Casimir bounds for Fe₄ as a sulfide-bridged chain

Sites 1, 4 are Fe²⁺ (s = 2); sites 2, 3 are Fe³⁺ (s = 5/2). H = Σ J Sᵢ·Sⱼ over 3 bonds (model values, cm⁻¹):
J = 300 on 2–3
J = 100 on 1–2, 3–4
Bound E₀, the lowest of its 900 energies, by splitting H into solvable pieces.

Bounds are rounded outwards (lower ones down, upper ones up). Gaps, the slack and its shares come from the printed numbers.

If H is a sum of pieces, E₀ is at least the sum of their lowest eigenvalues. S(A) sums the spins on the sites A, so S(A)² = Σ s(s+1) + 2Σ Sᵢ·Sⱼ. Two such spins of sizes a and b, coupled to c (written a ⊗ b → c), have S(A)·S(B) = [c(c+1) − a(a+1) − b(b+1)]/2. Images are under (1 4)(2 3).

Minimizing each bond, E₀ ≥ −2×100×2×(5/2 + 1) − 300×(5/2)×(5/2 + 1) = −4025. That would need S₂·S(1,3) = −7 − 8.75 = −15.75, below its minimum −13.75.

A star is a site with some of its neighbours. A linear program shares the couplings among stars:
  100 S₂·S(1,3) ≥ −100×(5/2)×(9/2 + 1) = −1375; likewise S₃·S(2,4)
  100 S₂·S₃ ≥ −100×(5/2)×(5/2 + 1) = −875
Pairs in several pieces get their full J: 3×100 = 300 on 2–3 (and pairs equivalent by symmetry). So E₀ ≥ −2×1375 − 875 = −3625.

Any state's mean energy bounds E₀ from above. A collinear state with 2, 4 down satisfies every bond and gives −1875 − 2×500 = −2875. In a coupled state Sᵢ acts as gᵢS(A) (projection theorem), with g = 1 at first. Joining A to B adds the energy K times the product S(A)·S(B), where K = Σ J gᵢgⱼ over the bonds between them:
  Align S(1,3) to 9/2: g = 4/9 for s = 2 and 5/9 for s = 5/2.
  Align S(2,4) to 9/2: g = 4/9 for s = 2 and 5/9 for s = 5/2.
  S(1,3) with S(2,4), 9/2 ⊗ 9/2 → 0: product (0 − 24.75 − 24.75)/2 = −24.75, K = 2×100×(4/9)×(5/9) + 300×(5/9)×(5/9) = 11500/81, energy −31625/9.
So E₀ ≤ −31625/9, with S = 0.

method | certified E₀ | relative gap to −3527.80
3 bonds | ≥ −4025.0 | 14%
+ 2 stars | ≥ −3625.0 | 2.8%
+ mixtures of S(A)², S(B)², S(A)·S(B) (<0.1 s) | ≥ −3625.0 | 2.8%
SDP, ⟨O†O⟩ ≥ 0 for O linear in the spins (4 moments, <0.1 s) | ≥ −4074.2 | 15%
SDP, O quadratic (17 moments, <0.1 s) | ≥ −3528.79 | 0.028%
collinear | ≤ −2875.0 | 19%
coupled | ≤ −3513.8 | 0.40%
diagonalization (blocks ≤ 20, <0.1 s) | −3527.81 to −3527.80 | 0

Uncertified ⟨Sᵢ·Sⱼ⟩, averaged over images, in the ground state (coupled state in brackets): −5.80 (−6.11) on 1–2, −7.89 (−7.64) on 2–3. The last split's slack, −3527.8 + 3625 = 97.2, divides among its pieces by how far their means in that state (from unrounded correlations) exceed their minima:
piece | mean | minimum | share with images
100 S₂·S₃ | −789.2 | −875 | 88%
100 S₂·S(1,3) | −1369.3 | −1375 | 12%

Diagonalization finds S = 0 for the ground state. It puts other total spins, led by 1, above −3477.8, so at least 50 cm⁻¹ higher.